Temple's bound with a proved gap for the cation of isoquinoline in the Hubbard model

The neutral parent is C₉H₇N, with the SMILES c1ccc2cnccc2c1. Its 10 heavy atoms, numbered in that order, have one π orbital each, and the 11 bonds are 1–2–…–10, 1–10 and 4–9. The Hamiltonian is H = −t Σ hᵢⱼ + Σ εᵢnᵢ + U Σ nᵢ↑nᵢ↓, where hᵢⱼ = Σσ (c†ᵢσ cⱼσ + h.c.) hops along a bond. Here t = 1 and U = 0.75, so energies are in units of t. The site energy εᵢ is −0.5 on nitrogen 6, and 0 elsewhere.

With nine π electrons and total spin 1/2, this finite lattice model has 27,720 multiplets, with energies E₀ ≤ E₁ ≤ …. We bound E₀ from both sides, using only products of the Hamiltonian with vectors.

Bounds are rounded outwards: lower ones (including Temple's ρ) down, and upper ones (the mean energies) up. Differences and percentages come from the printed numbers.

Temple's inequality says that a state with mean energy m and variance σ² gives E₀ ≥ m − σ²/(ρ − m), provided that m < ρ ≤ E₁. It follows from ⟨(H − E₀)(H − ρ)⟩ ≥ 0. A Ritz value for E₁ is an upper bound, so it can't serve as ρ. But the repulsion is positive, so no level Eⱼ falls as U grows, with the site energies held fixed, and at U = 0 all are known. The Hückel levels are −2.3403, −1.7335, −1.3191, −1.0777, −0.6461, 0.5759, 0.9201, 1.2895, 1.5487 and 2.2824. Listing their occupations from the lowest up, the free doublets begin:

level | occupations | energy
E₀ | 22221 | −13.5873
E₁ | 22212 | −13.1557
E₂ | 22122 | −12.9143
E₃ | 21222 | −12.4999
E₄ | 222201 | −12.3653
E₅ | 2222001 | −12.0211
E₆–E₇ | 222111 | −11.9337
E₈ | 12222 | −11.8931
E₉–E₁₀ | 221211 | −11.6923
E₁₁ | 22220001 | −11.6517
E₁₂–E₁₃ | 2221101 | −11.5895
E₁₄ | 222021 | −11.5021
E₁₅ | 222200001 | −11.3925

The free E₁ gives ρ = −13.156, but at U = 0.75 the best trial state has m = −12.1572046, which is above it. So start from E₁₅ ≥ −11.393 and raise U in steps, with the start and the steps planned from the numerical low spectrum up to the final U. Eⱼ ≥ x means that at most j levels lie below x, so finding i of them in a window under x leaves at most j − i below the window, there and at all larger U. Residuals verify each value to 10⁻⁴ (0.8 s in all, without the planning).

U | known | eigenvalues found below that | conclusion
0.05 | E₁₅ ≥ −11.393 | −11.3967, −11.4823, −11.4910, −11.5479, −11.5862, −11.5864 | E₉ ≥ −11.587
0.15 | E₉ ≥ −11.587 | −11.5962, −11.6148, −11.6431, −11.7080 | E₅ ≥ −11.709
0.3 | E₅ ≥ −11.709 | −11.7729, −11.9179 | E₃ ≥ −11.918
0.5 | E₃ ≥ −11.918 | −11.9450 | E₂ ≥ −11.946
0.6 | E₂ ≥ −11.946 | −12.0129 | E₁ ≥ −12.013

So ρ = −12.013 is valid at U = 0.75, whereas such a chain from E₅ or E₉ is estimated to end near −12.29 or −12.20. The trial states are Lanczos vectors grown from the free ground doublet, which has Σ⟨nᵢ↑nᵢ↓⟩ = 0.2175 + 0.2055 + 0.1569 + 0.2513 + 0.1383 + 0.3323 + 0.1687 + 0.1602 + 0.2363 + 0.1532 = 2.0202, and so m ≈ −13.5873 + 0.75×2.0202. The tridiagonal matrix begins with −12.07, −6.48, −5.29, −2.65, −2.61 on its diagonal and 0.66, 1.69, 3.21, 3.69 beside it. Lehmann's bound is Temple's for the vector of the same Krylov space that makes it highest. Widths are shares of the 0.0851 that m gains in all.

Lanczos steps | m ≥ E₀ | σ² | ρ − m | Temple | width | Lehmann | width
0 | −12.07209 | 0.4387 | 0.05909 | −19.5 | 8728% | −19.5 | 8728%
1 | −12.1494 | 0.0385 | 0.1364 | −12.44 | 341% | −12.41 | 306%
2 | −12.155 | 0.00971 | 0.142 | −12.224 | 81% | −12.209 | 63%
3 | −12.1567 | 0.00212 | 0.1437 | −12.172 | 18% | −12.169 | 14%
4 | −12.1570 | 0.000799 | 0.1440 | −12.1626 | 6.6% | −12.1608 | 4.5%
6 | −12.15714 | 0.000151 | 0.14414 | −12.1582 | 1.2% | −12.15773 | 0.69%
8 | −12.15716 | 0.000065 | 0.14416 | −12.15762 | 0.54% | −12.15735 | 0.22%
10 | −12.157187 | 0.000057 | 0.144187 | −12.15759 | 0.47% | −12.157273 | 0.10%
12 | −12.157200 | 0.000022 | 0.144200 | −12.15736 | 0.19% | −12.157241 | 0.048%
15 | −12.1572046 | 0.0000036 | 0.1442046 | −12.157230 | 0.030% | −12.157214 | 0.011%

Taking E₀ ≈ −12.1572046, after one step the upper bound is off by 0.0078 and Temple's by 0.28. The inequality allows the admixed states to sit at ρ, 0.144 above E₀, while their typical excitation energy σ²/(m − E₀) is 0.0385/0.0078 ≈ 4.9. The numerical E₁ ≈ −11.746 in place of ρ would narrow Temple's last bracket by a factor of 2.85. Temple's last bound is −12.157230, and Lehmann's best gives −12.157214 ≤ E₀ ≤ −12.1572046. This doublet is nondegenerate, with the next at least 0.1442046 higher.